Matching powers in a factorization for a sextic potential in three dimensions

(a) A particle in three dimensions has H = −∇² + V with V = r⁶ − 4r⁴ − 3r²/4 (ħ²/2m = 1). E₀ is its lowest energy. Choose the factorization so as to cancel as much of V as possible. Does it give E₀ exactly?
(b) As in (a), with V = 9r⁶/4 − 6r⁴ − 13r²/4.
(c) As in (a), with V = 4r⁶ − 8r⁴ − 23r²/4.

Bounds are rounded outwards (lower ones down, upper ones up). Gaps and percentages come from the rounded numbers as printed.

(a) The ground state has no node, so work among radial states. Here ∇²ψ = ψ″ + 2ψ′/r, with weight r².

For real W(r), integrating ‖ψ′ + Wψ‖² by parts gives H = A†A + U, with A = d/dr + W and U = V + div W − W², where div W = W′ + 2W/r (it is enough to treat ψ that vanish near r = 0). As A†A ≥ 0, E₀ ≥ inf U, and a number lies under U if the difference can be written with no negative term. Take W = ar³ + br, and cancel the coefficients in U of
  r⁶: 1 − a² = 0, take a = 1
  r⁴: −2ab − 4 = −2b − 4 = 0, so b = −2

With W = r³ − 2r,
  div W = 5r² − 6 and W² = r⁶ − 4r⁴ + 4r²
  U = r²/4 − 6
  U + 6 = r²/4 ≥ 0
so E₀ ≥ −6, though not with equality, as U isn't constant.

It pays to cancel less. For W = 19r³/20 − 37r/20,
  div W = 19r²/4 − 111/20 and W² = 361r⁶/400 − 703r⁴/200 + 1369r²/400
  U = 39r⁶/400 − 97r⁴/200 + 231r²/400 − 111/20
  U + 45/8 = 39r⁶/400 − 97r⁴/200 + 231r²/400 + 3/40 = (39/400)r²(r² − 31/12)² + (3/160)(r² − 2)² + 7r²/3840 ≥ 0
so E₀ ≥ −45/8 > −5.63.

Upper bound. The mean energy of any trial state is at least E₀. Take ψ = φ = r⁵ e^(−3r²/2), so that ψ′/φ = 5/r − 3r. Averaging over the normalized φ², ⟨rⁿ⁺²⟩/⟨rⁿ⟩ = (n + 13)/6, so ⟨1/r²⟩ = 6/11, ⟨r²⟩ = 13/6, ⟨r⁴⟩ = 65/12 and ⟨r⁶⟩ = 1105/72. Then
  kinetic = ⟨9r² − 30 + 25/r²⟩ = 39/2 − 30 + 150/11 = 69/22
  potential = ⟨r⁶ − 4r⁴ − 3r²/4⟩ = 1105/72 − 65/3 − 13/8 = −143/18
and E₀ ≤ 69/22 − 143/18 = −476/99 < −4.80.

So −5.63 ≤ E₀ ≤ −4.80, a gap of 14% of the zero-point energy (6.08). Numerically (uncertified) E₀ ≈ −5.432. On the same scale the lower bounds −6.00 and −5.63 miss it by 9.3% and 3.3%, and the upper by 10%.

(b) Take W = ar³ + br, and cancel the coefficients in U of
  r⁶: 9/4 − a² = 0, take a = 3/2
  r⁴: −2ab − 6 = −3b − 6 = 0, so b = −2

With W = 3r³/2 − 2r,
  div W = 15r²/2 − 6 and W² = 9r⁶/4 − 6r⁴ + 4r²
  U = r²/4 − 6
  U + 6 = r²/4 ≥ 0
so E₀ ≥ −6, though not with equality, as U isn't constant.

It pays to cancel less. For W = 22r³/15 − 19r/10,
  div W = 22r²/3 − 57/10 and W² = 484r⁶/225 − 418r⁴/75 + 361r²/100
  U = 89r⁶/900 − 32r⁴/75 + 71r²/150 − 57/10
  U + 57/10 = 89r⁶/900 − 32r⁴/75 + 71r²/150 = (89/900)r²(r² − 192/89)² + 7r²/534 ≥ 0
so E₀ ≥ −57/10 = −5.7.

Upper bound. Take ψ = φ = r³ e^(−3r²/2), so that ψ′/φ = 3/r − 3r. Averaging over the normalized φ², ⟨rⁿ⁺²⟩/⟨rⁿ⟩ = (n + 9)/6, so ⟨1/r²⟩ = 6/7, ⟨r²⟩ = 3/2, ⟨r⁴⟩ = 11/4 and ⟨r⁶⟩ = 143/24. Then
  kinetic = ⟨9r² − 18 + 9/r²⟩ = 27/2 − 18 + 54/7 = 45/14
  potential = ⟨9r⁶/4 − 6r⁴ − 13r²/4⟩ = 429/32 − 33/2 − 39/8 = −255/32
and E₀ ≤ 45/14 − 255/32 = −1065/224 < −4.75.

So −5.70 ≤ E₀ ≤ −4.75, a gap of 14% of the zero-point energy (6.91). Numerically (uncertified) E₀ ≈ −5.594. On the same scale the lower bounds −6.00 and −5.70 miss it by 5.9% and 1.5%, and the upper by 12%.

(c) Take W = ar³ + br, and cancel the coefficients in U of
  r⁶: 4 − a² = 0, take a = 2
  r⁴: −2ab − 8 = −4b − 8 = 0, so b = −2

With W = 2r³ − 2r,
  div W = 10r² − 6 and W² = 4r⁶ − 8r⁴ + 4r²
  U = r²/4 − 6
  U + 6 = r²/4 ≥ 0
so E₀ ≥ −6, though not with equality, as U isn't constant.

It pays to cancel less. For W = 49r³/25 − 19r/10,
  div W = 49r²/5 − 57/10 and W² = 2401r⁶/625 − 931r⁴/125 + 361r²/100
  U = 99r⁶/625 − 69r⁴/125 + 11r²/25 − 57/10
  U + 289/50 = 99r⁶/625 − 69r⁴/125 + 11r²/25 + 2/25 = (99/625)r²(r² − 11/6)² + (18/625)(r² − 5/3)² + 9r²/2500 ≥ 0
so E₀ ≥ −289/50 = −5.78.

Upper bound. Take ψ = φ = r⁴ e^(−2r²), so that ψ′/φ = 4/r − 4r. Averaging over the normalized φ², ⟨rⁿ⁺²⟩/⟨rⁿ⟩ = (n + 11)/8, so ⟨1/r²⟩ = 8/9, ⟨r²⟩ = 11/8, ⟨r⁴⟩ = 143/64 and ⟨r⁶⟩ = 2145/512. Then
  kinetic = ⟨16r² − 32 + 16/r²⟩ = 22 − 32 + 128/9 = 38/9
  potential = ⟨4r⁶ − 8r⁴ − 23r²/4⟩ = 2145/128 − 143/8 − 253/32 = −1155/128
and E₀ ≤ 38/9 − 1155/128 = −5531/1152 < −4.80.

So −5.78 ≤ E₀ ≤ −4.80, a gap of 13% of the zero-point energy (7.63). Numerically (uncertified) E₀ ≈ −5.677. On the same scale the lower bounds −6.00 and −5.78 miss it by 4.2% and 1.3%, and the upper by 11%.